Three lower bounds compared for a cubic potential on the line

(a) A particle on the line has H = −d²/dx² + V with V = |x|³/4 + 2x² − 9|x| (ħ²/2m = 1). E₀ is its lowest energy among odd states. Bound E₀ by a solvable potential, by a factorization and by Temple's inequality.
(b) As in (a), with V = |x|³/2 + 2x² − 9|x|.

Bounds are rounded outwards (lower ones down, upper ones up), and energy variances are rounded up. Gaps, percentages and ratios of misses come from the rounded numbers as printed.

(a) Writing ψ = xf(|x|) makes f a radial function in 3 dimensions, with ∇²f = f″ + 2f′/x and weight x². Below, x stands for |x|.

The harmonic potential V₀ = x²/4 has levels eₙ = (1/2)(4n + 3). Since
  V − V₀ + 73/8 = x³/4 + 7x²/4 − 9x + 73/8 = (x − 2)²(x/4 + 3/4) + 2(x − 7/4)² ≥ 0
min–max gives E₀ ≥ 3/2 − 73/8 = −61/8.

For real W(x), integrating ‖f′ + Wf‖² by parts gives H = A†A + U, with A = d/dx + W and U = V + div W − W², where div W = W′ + 2W/x (it is enough to treat f that vanish near x = 0). As A†A ≥ 0, E₀ ≥ inf U, and a number lies under U if the difference can be written with no negative term. With W = kx + b + a/x, U = x³/4 + (2 − k²)x² − (2bk + 9)x − 2ak − b² + 3k + (2b − 2ab)/x + (a − a²)/x², and inf U is largest near a = 0.978, b = −2.90 and k = 1.73. For W = 17x/10 − 23/8 + 39/(40x),
  div W = 51/10 − 23/(4x) + 39/(40x²) and W² = 289x²/100 − 391x/40 + 18529/1600 − 897/(160x) + 1521/(1600x²)
  U = x³/4 − 89x²/100 + 31x/40 − 10369/1600 − 23/(160x) + 39/(1600x²)
  x²(U + 33/5) = x⁵/4 − 89x⁴/100 + 31x³/40 + 191x²/1600 − 23x/160 + 39/1600 = (x − 1/4)²[(x − 7/4)²(x/4 + 1141/10400) + (3/10400)(x − 33/4)²] + 269x/25600 + 11/5120 ≥ 0
so E₀ ≥ −33/5 = −6.6.

Let E₁ be the next level in this sector. The harmonic potential V₀ = 4x²/9 has levels eₙ = (2/3)(4n + 3). Since
  V − V₀ + 49/5 = x³/4 + 14x²/9 − 9x + 49/5 = (x − 2)²(x/4 + 2) + (5/9)(x − 9/5)² ≥ 0
min–max gives E₁ ≥ 14/3 − 49/5 = −77/15 > −26/5. If E₁ ≥ ρ, then (H − E₀)(H − ρ) ≥ 0, so a state of mean energy η < ρ and variance σ² gives Temple's bounds η − σ²/(ρ − η) ≤ E₀ ≤ η.

For f = φ = x⁴ e^(−3x), (H + 9)f = (x³/4 + 2x² − 9x + 30/x − 20/x²)φ. Averaging over the normalized φ², ⟨xⁿ⁺¹⟩/⟨xⁿ⟩ = (n + 11)/6, so ⟨1/x⁴⟩ = 9/35, ⟨1/x³⟩ = 3/10, ⟨1/x²⟩ = 2/5, ⟨1/x⟩ = 3/5, ⟨x⟩ = 11/6, ⟨x²⟩ = 11/3, ⟨x³⟩ = 143/18, ⟨x⁴⟩ = 1001/54, ⟨x⁵⟩ = 5005/108 and ⟨x⁶⟩ = 10010/81. Then
  (f, (H + 9)f) = ⟨x³/4 + 2x² − 9x + 30/x − 20/x²⟩ = 143/72 + 22/3 − 33/2 + 18 − 8 = 203/72
  ‖(H + 9)f‖² = ⟨x⁶/16 + x⁵ − x⁴/2 − 36x³ + 96x² + 110x − 620 + 360/x + 900/x² − 1200/x³ + 400/x⁴⟩ = 5005/648 + 5005/108 − 1001/108 − 286 + 352 + 605/3 − 620 + 216 + 360 − 360 + 720/7 = 51355/4536
so η = −9 + 203/72 = −445/72 and σ² = 51355/4536 − (203/72)² < 3.38. Thus E₀ ≥ −445/72 − 3.38/(−26/5 + 445/72) > −9.63.

So −6.60 ≤ E₀ ≤ −6.18, a gap of 23% of the height above the bottom of the well (1.83). Numerically (uncertified) E₀ ≈ −6.457. On the same scale the lower bounds −7.63, −6.60 and −9.63 miss it by 64%, 7.8% and 173%, and the upper by 15%. Here the factorization comes 1.173/0.143 ≈ 8.2 times closer than the solvable potential.

(b) The harmonic potential V₀ = x²/4 has levels eₙ = (1/2)(4n + 3). Since
  V − V₀ + 79/10 = x³/2 + 7x²/4 − 9x + 79/10 = (x − 3/2)²(x/2 + 59/32) + (45/32)(x − 49/30)² ≥ 0
min–max gives E₀ ≥ 3/2 − 79/10 = −32/5.

With W = kx + b + a/x, U = x³/2 + (2 − k²)x² − (2bk + 9)x − 2ak − b² + 3k + (2b − 2ab)/x + (a − a²)/x², and inf U is largest near a = 0.921, b = −2.70 and k = 1.92. For W = 15x/8 − 43/16 + 15/(16x),
  div W = 45/8 − 43/(8x) + 15/(16x²) and W² = 225x²/64 − 645x/64 + 2749/256 − 645/(128x) + 225/(256x²)
  U = x³/2 − 97x²/64 + 69x/64 − 1309/256 − 43/(128x) + 15/(256x²)
  x²(U + 523/96) = x⁵/2 − 97x⁴/64 + 69x³/64 + 257x²/768 − 43x/128 + 15/256 = (x − 3/2)²[(x − 1/3)²(x/2 + 43/192) + (3/32)(x − 1/9)²] + x³/48 ≥ 0
so E₀ ≥ −523/96 > −5.45.

The harmonic potential V₀ = x² has levels eₙ = 4n + 3. Since
  V − V₀ + 81/8 = x³/2 + x² − 9x + 81/8 = (x − 2)²(x/2 + 1) + 2(x − 7/4)² ≥ 0
min–max gives E₁ ≥ 7 − 81/8 = −25/8.

For f = φ = x³ e^(−3x), (H + 9)f = (x³/2 + 2x² − 9x + 24/x − 12/x²)φ. Averaging over the normalized φ², ⟨xⁿ⁺¹⟩/⟨xⁿ⟩ = (n + 9)/6, so ⟨1/x⁴⟩ = 27/35, ⟨1/x³⟩ = 9/14, ⟨1/x²⟩ = 9/14, ⟨1/x⟩ = 3/4, ⟨x⟩ = 3/2, ⟨x²⟩ = 5/2, ⟨x³⟩ = 55/12, ⟨x⁴⟩ = 55/6, ⟨x⁵⟩ = 715/36 and ⟨x⁶⟩ = 5005/108. Then
  (f, (H + 9)f) = ⟨x³/2 + 2x² − 9x + 24/x − 12/x²⟩ = 55/24 + 5 − 27/2 + 18 − 54/7 = 685/168
  ‖(H + 9)f‖² = ⟨x⁶/4 + 2x⁵ − 5x⁴ − 36x³ + 105x² + 84x − 480 + 216/x + 576/x² − 576/x³ + 144/x⁴⟩ = 5005/432 + 715/18 − 275/6 − 165 + 525/2 + 126 − 480 + 162 + 2592/7 − 2592/7 + 3888/35 = 333551/15120
so η = −9 + 685/168 = −827/168 and σ² = 333551/15120 − (685/168)² < 5.44. Thus E₀ ≥ −827/168 − 5.44/(−25/8 + 827/168) > −7.95.

So −5.45 ≤ E₀ ≤ −4.92, a gap of 25% of the height above the bottom of the well (2.11). Numerically (uncertified) E₀ ≈ −5.209. On the same scale the lower bounds −6.40, −5.45 and −7.95 miss it by 56%, 11% and 130%, and the upper by 14%. Here the factorization comes 1.191/0.241 ≈ 4.9 times closer than the solvable potential.